Binary alloy on the close-packed bilayer, with V₁, V₁′ and W

The infinite close-packed bilayer consists of the integer points (x, y, z) with z = 0 or 1 and x − y ≡ z mod 3, with metric R² = x² + xy + y² + 2z². Each site has an occupation n = 0 or 1, and H = Σ V nᵢnⱼ + Σ W nᵢnⱼnₖ, counting each pair once, with couplings labelled by symmetry class. A solute atom has n = 1, and a host atom n = 0. W acts on every image of the equilateral triangle (0,0,0), (1,1,0), (1,0,1) (3 per site).

class | R² | example | pairs per site
1 | 3 | (0,0,0) to (1,1,0), Δz = 0 | 3
1′ | 3 | (0,0,0) to (1,0,1), Δz = ±1 | 3/2

Bound the least energy per site E₀ at each concentration θ from 0 to 1, for (V₁, V₁′, W) = (4, 3, −2), (10, 7, −1), (6, 4, −1), (5, −1, 1) and (3, −1, −1).

With spatial averages θ = ⟨n⟩, P = ⟨nᵢnⱼ⟩ and T = ⟨nᵢnⱼnₖ⟩, the energy per site is E = 3V₁P₁ + (3/2)V₁′P₁′ + 3WT. An inequality that holds in every state of a small cluster can be averaged over all the cluster's symmetry images. That makes it a linear constraint on these moments in any configuration, periodic or not. Below, a, b, c, … are the values on a cluster's sites, in order, and brackets give the classes of their pairs. Coexisting domains of two structures attain the chord between their points (θ, E). Kanamori's method proves a chord to be E₀ by writing E minus the chord as a sum of nonnegative terms.

For (4, 3, −2), E = 12P₁ + (9/2)P₁′ − 6T. A search of periodic cells suggests these structures, with moments (θ, P₁, P₁′, T):
I: the pure host; (0, 0, 0, 0); E = 0
II: solute atoms only at (0,0,0), (0,2,1), with periods (2,2,0), (−2,4,0) (8-site cell); (1/4, 0, 0, 0); E = 0
III: solute atoms only where x ≡ 0 mod 3 (6-site cell); (1/3, 0, 1/9, 0); E = 1/2
IV: solute atoms only where x + y + z ≡ 0 mod 2 (4-site cell); (1/2, 1/6, 1/3, 1/6); E = 5/2
V: host atoms only where y ≡ 0 mod 3 (6-site cell); (2/3, 1/3, 4/9, 2/9); E = 14/3
VI: the pure solute; (1, 1, 1, 1); E = 21/2

On the equilateral triangle a (0,0,0), b (1,1,0), c (1,0,1) [ab in class 1; abc in T], L₁ = ⟨ab(1−c)⟩ = P₁ − T ≥ 0.
Chord I–II is exact, as E = 6L₁ + 6P₁ + (9/2)P₁′ ≥ 0.
On the regular tetrahedron a (2,−1,0), b (0,0,0), c (1,1,0), d (1,0,1) [ab, ac, bc in class 1; ad, bd, cd in 1′; abd, acd, bcd in T], L₂ = ⟨abc(1−d) + (1−a)(1−b)(1−c)(1−d)⟩ = 1 − 4θ + 3P₁ + 3P₁′ − 3T ≥ 0.
Chord II–III is exact, as E − (6θ − 3/2) = (3/2)L₁ + (3/2)L₂ + 6P₁ ≥ 0.
On (0,0,0), (1,1,0), (−1,2,0) [all pairs in class 1], the integer N = a+b+c has ⟨N⟩ = 3θ and ⟨N²⟩ = 3θ + 6P₁, so (N−1)(N−2) ≥ 0 gives L₃ = 1 − 3θ + 3P₁ ≥ 0.
Chord III–IV is exact, as E − (12θ − 7/2) = (3/2)L₁ + (3/2)L₂ + 2L₃ ≥ 0.
On (0,0,0), (1,1,0), (1,0,1) [ac, bc in class 1′; abc in T], L₄ = ⟨c(1−a)(1−b)⟩ = θ − 2P₁′ + T ≥ 0.
Chord IV–V is exact, as E − (13θ − 4) = (5/2)L₂ + (3/2)L₃ + (3/2)L₄ ≥ 0.
On (0,0,0), (1,1,0) [in class 1], L₅ = ⟨(1−a)(1−b)⟩ = 1 − 2θ + P₁ ≥ 0.
Chord V–VI is exact, as E − ((35/2)θ − 7) = (5/2)L₂ + (3/2)L₄ + (9/2)L₅ ≥ 0.

The formation energies E − (21/2)θ are −21/8 (II), −3 (III), −11/4 (IV) and −7/3 (V). A linear program at fixed θ also bounds E₀, starting from the range that the one-site moment leaves each term alone (Fréchet's inequalities). The table gives its bound at the θ of II, III, IV and V as larger clusters are admitted, and the worst gap there, relative to the 10/9 by which III beats a random arrangement with the same θ, which has E = 29/18.

θ | 1/4 | 1/3 | 1/2 | 2/3 | gap
each term alone (Fréchet) | −3/2 | −2 | −3 | 3/2 | 495%
plus L on ≤ 3 sites | 0 | 0 | 1 | 7/2 | 135%
plus L on ≤ 4 sites | 0 | 1/2 | 5/2 | 14/3 | 0

For (10, 7, −1), E = 30P₁ + (21/2)P₁′ − 3T. The candidates are:
I: θ = 0, E = 0
II: θ = 1/4, E = 0
III: θ = 1/3, E = 7/6
VII: solute atoms only where x + y ≡ 0 mod 2 (4-site cell); (1/2, 1/6, 1/6, 0); E = 27/4
V: θ = 2/3, E = 14
VIII: host atoms only at (0,0,0), (0,2,1), with periods (2,2,0), (−2,4,0) (8-site cell); (3/4, 1/2, 1/2, 1/4); E = 39/2
VI: θ = 1, E = 75/2

Chord I–II is exact, as E = 3L₁ + 27P₁ + (21/2)P₁′ ≥ 0.
Chord II–III is exact, as E − (14θ − 7/2) = (7/2)L₂ + (39/2)P₁ + (15/2)T ≥ 0.
Chord III–VII is exact, as E − ((67/2)θ − 10) = (7/2)L₂ + (13/2)L₃ + (15/2)T ≥ 0.
On the regular tetrahedron a (2,−1,0), b (0,0,0), c (1,1,0), d (1,0,1) [ab, ac, bc in 1; ad, bd, cd in 1′], N = a+b+c+d has ⟨N⟩ = 4θ and ⟨N²⟩ = 4θ + 6P₁ + 6P₁′, so (N−2)(N−3) ≥ 0 gives L₆ = 3 − 8θ + 3P₁ + 3P₁′ ≥ 0.
Chord VII–V is exact, as E − ((87/2)θ − 15) = L₂ + (13/2)L₃ + (5/2)L₆ ≥ 0.
On (0,0,0), (1,1,0), (1,0,1) [ab in 1; ac, bc in 1′; abc in T], L₇ = ⟨(1−a)(1−b)(1−c)⟩ = 1 − 3θ + P₁ + 2P₁′ − T ≥ 0.
Chord V–VIII is exact, as E − (66θ − 30) = (45/2)L₅ + (3/2)L₆ + 3L₇ ≥ 0.
On (0,0,0), (1,0,1) [in class 1′], L₈ = ⟨(1−a)(1−b)⟩ = 1 − 2θ + P₁′ ≥ 0.
Chord VIII–VI is exact, as E − (72θ − 69/2) = 27L₅ + 3L₇ + (9/2)L₈ ≥ 0.
The formation energies E − (75/2)θ are −75/8 (II), −34/3 (III), −12 (VII), −11 (V) and −69/8 (VIII). At θ = 1/3 the linear program's bound, with Fréchet's inequalities always kept, drops from 7/6 to 0 without L₂. No other single L matters there.

For (6, 4, −1), E = 18P₁ + 6P₁′ − 3T. The candidates are:
I: θ = 0, E = 0
II: θ = 1/4, E = 0
III: θ = 1/3, E = 2/3
VII: θ = 1/2, E = 4
V: θ = 2/3, E = 8
VI: θ = 1, E = 21

Chord I–II is exact, as E = 3L₁ + 15P₁ + 6P₁′ ≥ 0.
Chord II–III is exact, as E − (8θ − 2) = 2L₂ + 12P₁ + 3T ≥ 0.
Chord III–VII is exact, as E − (20θ − 6) = 2L₂ + 4L₃ + 3T ≥ 0.
Chord VII–V is exact, as E − (24θ − 8) = L₂ + 4L₃ + L₆ ≥ 0.
Chord V–VI is exact, as E − (39θ − 18) = 15L₅ + 3L₇ ≥ 0.
The formation energies E − 21θ are −21/4 (II), −19/3 (III), −13/2 (VII) and −6 (V). At θ = 1/3 the linear program's bound drops from 2/3 to 0 without L₂. No other single L matters there.

For (5, −1, 1), E = 15P₁ − (3/2)P₁′ + 3T. The candidates are:
I: θ = 0, E = 0
III: θ = 1/3, E = −1/6
VII: θ = 1/2, E = 9/4
V: θ = 2/3, E = 5
VIII: θ = 3/4, E = 15/2
VI: θ = 1, E = 33/2

On the regular tetrahedron a (2,−1,0), b (0,0,0), c (1,1,0), d (1,0,1) [ad, bd, cd in class 1′; abd, acd, bcd in T], L₉ = ⟨abcd + d(1−a)(1−b)(1−c)⟩ = θ − 3P₁′ + 3T ≥ 0.
Chord I–III is exact, as E + (1/2)θ = (1/2)L₉ + 15P₁ + (3/2)T ≥ 0.
Chord III–VII is exact, as E − ((29/2)θ − 5) = 5L₃ + (1/2)L₉ + (3/2)T ≥ 0.
Chord VII–V is exact, as E − ((33/2)θ − 6) = (9/2)L₃ + (1/2)L₆ + L₉ ≥ 0.
Chord V–VIII is exact, as E − (30θ − 15) = (27/2)L₅ + (1/2)L₆ + L₉ ≥ 0.
Chord VIII–VI is exact, as E − (36θ − 39/2) = 3L₄ + 15L₅ + (9/2)L₈ ≥ 0.
The formation energies E − (33/2)θ are −17/3 (III), −6 (VII), −6 (V) and −39/8 (VIII).

For (3, −1, −1), E = 9P₁ − (3/2)P₁′ − 3T. The candidates are:
I: θ = 0, E = 0
III: θ = 1/3, E = −1/6
IV: θ = 1/2, E = 1/2
V: θ = 2/3, E = 5/3
VI: θ = 1, E = 9/2

Chord I–III is exact, as E + (1/2)θ = (9/2)L₁ + (1/2)L₉ + (9/2)P₁ ≥ 0.
Chord III–IV is exact, as E − (4θ − 3/2) = (9/2)L₁ + (3/2)L₃ + (1/2)L₉ ≥ 0.
Chord IV–V is exact, as E − (7θ − 3) = (5/2)L₂ + (1/2)L₃ + (9/2)L₄ ≥ 0.
Chord V–VI is exact, as E − ((17/2)θ − 4) = (5/2)L₂ + (9/2)L₄ + (3/2)L₅ ≥ 0.
The formation energies E − (9/2)θ are −5/3 (III), −7/4 (IV) and −4/3 (V).

The searches whose results were kept took 0.6 s.